Bottom of the lowest band, from local energies, in a square lattice with plane group p4mm

A particle in the infinite continuum has H = −∇² + V, where

V = 0.8 C₁ + 0.5 C₂
C₁ = cos 2x + cos 2y
C₂ = cos 2x cos y + cos x cos 2y

Lengths are in units of a/2π and energies of (2πħ/a)²/2m, for a square of side a. Reciprocal vectors G = (h, j) have integer entries, and |G|² = h² + j². Bound the least energy E₀, which is measured from V's mean.

Bounds are rounded outwards (lower ones down, upper ones up). Percentages come from the printed numbers.

Term by term V ≥ −(0.8×2 + 0.5×2) = −2.6, and subdividing the cell proves V ≥ v = −1.68. To improve on E₀ ≥ −1.68, write H = (∇ + ∇S)†·(∇ + ∇S) + ε, with S real and periodic. Here ε = V + ∇²S − |∇S|² is the local energy of exp(−S). The first term is nonnegative and annihilates exp(−S), so min ε ≤ E₀ ≤ max ε (Barta).

Build S from C₁ and C₂. Each symmetrized wave C below has −∇²C = tC, so its coefficient in ∇Cᵢ·∇Cⱼ is that in CᵢCⱼ times (tᵢ + tⱼ − t)/2.

wave | t | size at most
C₁ | 4 | 2
C₂ | 5 | 2
C₃ = cos x + cos y | 1 | 2
C₄ = cos x cos y | 2 | 1
C₅ = cos 2x cos 2y | 8 | 1
C₆ = cos 3x cos y + cos x cos 3y | 10 | 2
C₇ = cos 3x cos 2y + cos 2x cos 3y | 13 | 2
C₈ = cos 4x + cos 4y | 16 | 2
C₉ = cos 4x cos y + cos x cos 4y | 17 | 2
C₁₀ = cos 3x cos 3y | 18 | 1
C₁₁ = cos 4x cos 2y + cos 2x cos 4y | 20 | 2

C₁² = 1 + 2 C₅ + (1/2) C₈, so |∇C₁|² = 4 − 2 C₈
C₁C₂ = (1/2) C₃ + (1/2) C₂ + (1/2) C₇ + (1/2) C₉, so ∇C₁·∇C₂ = 2 C₃ + C₂ − C₇ − 2 C₉
C₂² = 1/2 + (1/2) C₄ + (1/4) C₁ + (1/2) C₆ + (1/4) C₈ + (1/2) C₁₀ + (1/4) C₁₁, so |∇C₂|² = 5/2 + 2 C₄ + (3/4) C₁ − (3/4) C₈ − 2 C₁₀ − (5/4) C₁₁

For S = s₁C₁ + s₂C₂, ε has mean −4 s₁² − 2.5 s₂², and its terms include C₁ times 0.8 − 4 s₁ − 0.75 s₂² and C₂ times 0.5 − 5 s₂ − 2 s₁s₂.

The coefficients 0.2 and 0.1 would make ∇²S cancel V. Tuned for a term-by-term estimate, S = 0.2 C₁ + 0.092 C₂ gives
ε = −0.18116 − 0.006348 C₁ + 0.0032 C₂ − 0.0736 C₃ − 0.016928 C₄ + 0.0368 C₇ + 0.086348 C₈ + 0.0736 C₉ + 0.016928 C₁₀ + 0.01058 C₁₁.
The waves add up to at most 0.6149 in size, so E₀ ≥ −0.797.

Tuned for the true minimum, S = 0.16 C₁ + 0.092 C₂ gives
ε = −0.12356 + 0.153652 C₁ + 0.01056 C₂ − 0.05888 C₃ − 0.016928 C₄ + 0.02944 C₇ + 0.057548 C₈ + 0.05888 C₉ + 0.016928 C₁₀ + 0.01058 C₁₁.
Subdivision proves −0.417 ≤ ε ≤ 0.41 everywhere.

Since min ε is concave in S, it can be maximized numerically, and then proved by subdivision. The listed waves join S in order of their terms' sizes in the last ε above. The shortfall is measured from the upper end of −0.1791910 ≤ E₀ ≤ −0.1791909, which Ritz's method and a Schur complement give in 506 fully symmetric functions (the ground state is positive, so it has that symmetry).

waves in S | rounded coefficients of C₁, C₂ | E₀ ≥ | relative shortfall | time
C₁ and C₂ | 0.15, 0.092 | −0.407 | 127% | 22 ms
+ C₃, C₉ | 0.18, 0.093 | −0.311 | 74% | 27 ms
+ C₇, C₈, C₁₁ | 0.19, 0.089 | −0.206 | 15% | 39 ms
+ C₄, C₅, C₆, C₁₀ | 0.19, 0.088 | −0.202 | 13% | 76 ms
+ 11 more from the previous row's ε | 0.20, 0.090 | −0.1812 | 1.1% | 0.3 s
+ 22 more from the previous row's ε | 0.20, 0.090 | −0.179235 | 0.025% | 1.6 s

Add one wave to C₁ and C₂ and optimize again, for six of the nine others. C₃ with a rounded coefficient of −0.043 gives E₀ ≥ −0.326 (removing 36% of the shortfall), C₄ with −0.038 gives −0.364 (19%), C₇ with −0.0079 gives −0.393 (6.1%), C₈ with 0.0051 gives −0.293 (50%), C₉ with 0.0062 gives −0.313 (41%) and C₁₁ with −0.0041 gives −0.400 (3.1%).

Second-order perturbation theory gives −0.8²×1/4 − 0.5²×(1/2)/5 ≈ −0.1850, which is provably too low, by about 3.2% of |E₀|.